Casimir inequalities for a spin-(½, 3/2) Heisenberg strip with two sites, one pentagon and one hexagon per cell

Each cell n ∈ ℤ has spins aₙ and bₙ of lengths ½ and 3/2 (ħ = 1), and

H = Σₙ [aₙ·aₙ₊₁ + aₙ·bₙ₊₁ + bₙ·aₙ₊₂].

Bound the ground-state energy per cell, e, in exact rationals by adding angular momenta.

Bounds and percentage ranges are rounded outwards (lower ends down, upper ends up), but a fraction's decimal after ≈ is rounded to the nearest. The gap and percentages come from the printed bounds.

Averaged over n, let x = ⟨aₙ·aₙ₊₁⟩ and y = ⟨aₙ·bₙ₊₁ + bₙ·aₙ₊₂⟩/2, so that e = x + 2y. A block here is two groups of spins, with one coupling inside each and one between them. The pairs in a group of total length A add up to [A(A + 1) − Σs(s + 1)]/2, and groups of lengths A ≥ B have a scalar product in [−B(A + 1), AB]. A block's lowest level, averaged over its images under the lattice's symmetries, is a linear inequality on the means, and a linear program combines these.

Single bonds give x ≥ −3/4 and y ≥ −5/4, so e ≥ −3/4 − 5/2 = −13/4 = −3.25.

Blocks of three spins:
- a₁·(a₂ + b₂) ≥ −½×(2 + 1), so x + y ≥ −3/2 (the last optimum had −2).
- a₃·(b₁ + b₄) ≥ −½×(3 + 1), so y ≥ −1 (was −5/4).
Then e = (x + y) + y ≥ −3/2 − 1 = −5/2 = −2.5. An optimal point is x = −1/2, y = −1.

Blocks of four spins:
- a₃·(b₁ + a₂ + b₄) ≥ −½×(7/2 + 1), so x + 2y ≥ −9/4 (was −5/2).
Then e = (x + 2y) ≥ −9/4 = −2.25. An optimal point is x = −5/12, y = −11/12. Such blocks of five or six gain nothing in x and y alone.

Bring in the uncoupled p = ⟨aₙ·bₙ + bₙ·aₙ₊₁⟩/2, q = ⟨aₙ·bₙ₊₂ + bₙ·aₙ₊₃⟩/2 and r = ⟨bₙ·bₙ₊₃⟩, which must cancel in the end:
- With b₁ + a₂ + b₄ of length ½, 3/2, 5/2 or 7/2, 7 a₃·(b₁ + a₂ + b₄) + b₁·a₂ + b₁·b₄ + a₂·b₄ is at least −21/4 − 15/4 = −9, −35/4 − 9/4 = −11, −49/4 + 1/4 = −12 or −63/4 + 15/4 = −12, so 7x + 14y + p + q + r ≥ −12.
- With a₁ + a₂ of length 0 or 1, −2 b₁·(a₁ + a₂) + 3 a₁·a₂ is at least 0 − 9/4 = −9/4 or −3 + 3/4 = −9/4, so 3x − 4p ≥ −9/4.
- With b₁ + a₂ of length 1 or 2, −4 b₄·(b₁ + a₂) + 3 b₁·a₂ is at least −6 − 15/4 = −39/4 or −12 + 9/4 = −39/4, so 3p − 4q − 4r ≥ −39/4.
Then e = (16/133)(7x + 14y + p + q + r) + (1/19)(3x − 4p) + (6/19)y + (4/133)(3p − 4q − 4r) ≥ −192/133 − 9/76 − 6/19 − 39/133 = −165/76 ≈ −2.1711. An optimal point is x = −13/76, y = −1, p = 33/76, q = 39/76, r = 9/4.

All two-group blocks of up to six among seven consecutive spins (ordered a₁, b₁, a₂, …), with 9 unknowns, give e ≥ −2.1661 from 6 inequalities, a separate certificate that is not printed. The uncoupled p, q and r were picked with hindsight, by trying subsets of the means in this program's certificate.

From above, take products of blocks in which two groups at full length are coupled to their least total spin. The projection theorem gives the moments, and a bond between blocks has their product. Periods of 1, 2, 3 and 4 cells were searched.
- Single spins, repeated every three cells: point a₁, b₁, b₃ up and a₂, b₂, a₃ down. Then x = (−2×1/4 + 1/4)/3 = −1/12 and y = −3/4, so e ≤ −19/12 ≈ −1.5833.
- Pairs, repeated every three cells: couple b₃ with a₂ to total spin 1, pointing up, so that ⟨a₂·b₃⟩ = −5/4, ⟨bᶻ₃⟩ = 5/4 and ⟨aᶻ₂⟩ = −1/4; point a₁, b₁ up and b₂, a₃ down. Then x = (−1/8 + 1/8 − 1/4)/3 = −1/12 and y = (−4×3/4 − 5/4 − 5/16)/6 = −73/96, so e ≤ −77/48 ≈ −1.6042.
- Up to five spins, repeated every three cells: couple b₂ with a₁ to total spin 1, pointing up, so that ⟨a₁·b₂⟩ = −5/4, ⟨bᶻ₂⟩ = 5/4 and ⟨aᶻ₁⟩ = −1/4; couple a₃ + b₃ (spin 2) with a₂ to total spin 3/2, pointing up, so that ⟨a₂·a₃⟩ = −3/8, ⟨a₂·b₃⟩ = −9/8, ⟨aᶻ₃⟩ = 9/20, ⟨bᶻ₃⟩ = 27/20 and ⟨aᶻ₂⟩ = −3/10; point b₁ down. Then x = (3/40 − 3/8 − 9/80)/3 = −11/80 and y = (−5/4 − 9/8 − 2×27/40 − 5/16 − 81/200)/6 = −1777/2400, so e ≤ −971/600 ≈ −1.6183.

Numerically, locally translation-invariant density matrices on 8 spins certify e ≥ −2.114 (2 s for the best cluster tried), and a matrix-product state of bond dimension 32 certifies e ≤ −2.064 (2 s). The gap between the rational bounds −2.1661 (from all two-group blocks) and −971/600 is 0.548, about 27% of |e| ≈ 2.064. By the numerical bounds, the rational lower bound's own error is 9 to 19% of that gap.

The matrix-product state has x = −0.1254, y = −0.9695, p = 0.3123, q = 0.3183 and r = 2.0906 (uncertified). Its excess over −165/76, which includes its own error, is the sum of each inequality's slack times its multiplier:

inequality | slack | multiplier | product
7x + 14y + p + q + r ≥ −12 | 0.2704 | 16/133 | 0.0325
3x − 4p ≥ −9/4 | 0.6246 | 1/19 | 0.0329
y ≥ −1 | 0.0305 | 6/19 | 0.0096
3p − 4q − 4r ≥ −39/4 | 1.0513 | 4/133 | 0.0316

These products, from the rounded means, add up to 0.1066.

With coupling J on the y bonds, e = x + 2Jy. Keep to coupled pairs. Other blocks then matter too:
- a₂·(a₁ + a₃) ≥ −½×(1 + 1), so x ≥ −1/2.
- a₂·(a₁ + a₃ + b₃) ≥ −½×(5/2 + 1), so 2x + y ≥ −7/4.
- a₃·(b₁ + a₂ + a₄ + b₄) ≥ −½×(4 + 1), so x + y ≥ −5/4.

J | optimal x, y | e ≥
0 to 1/2 | −1/2, −3/4 | −1/2 − (3/2)J
1/2 to 4 | −1/4, −1 | −1/4 − 2J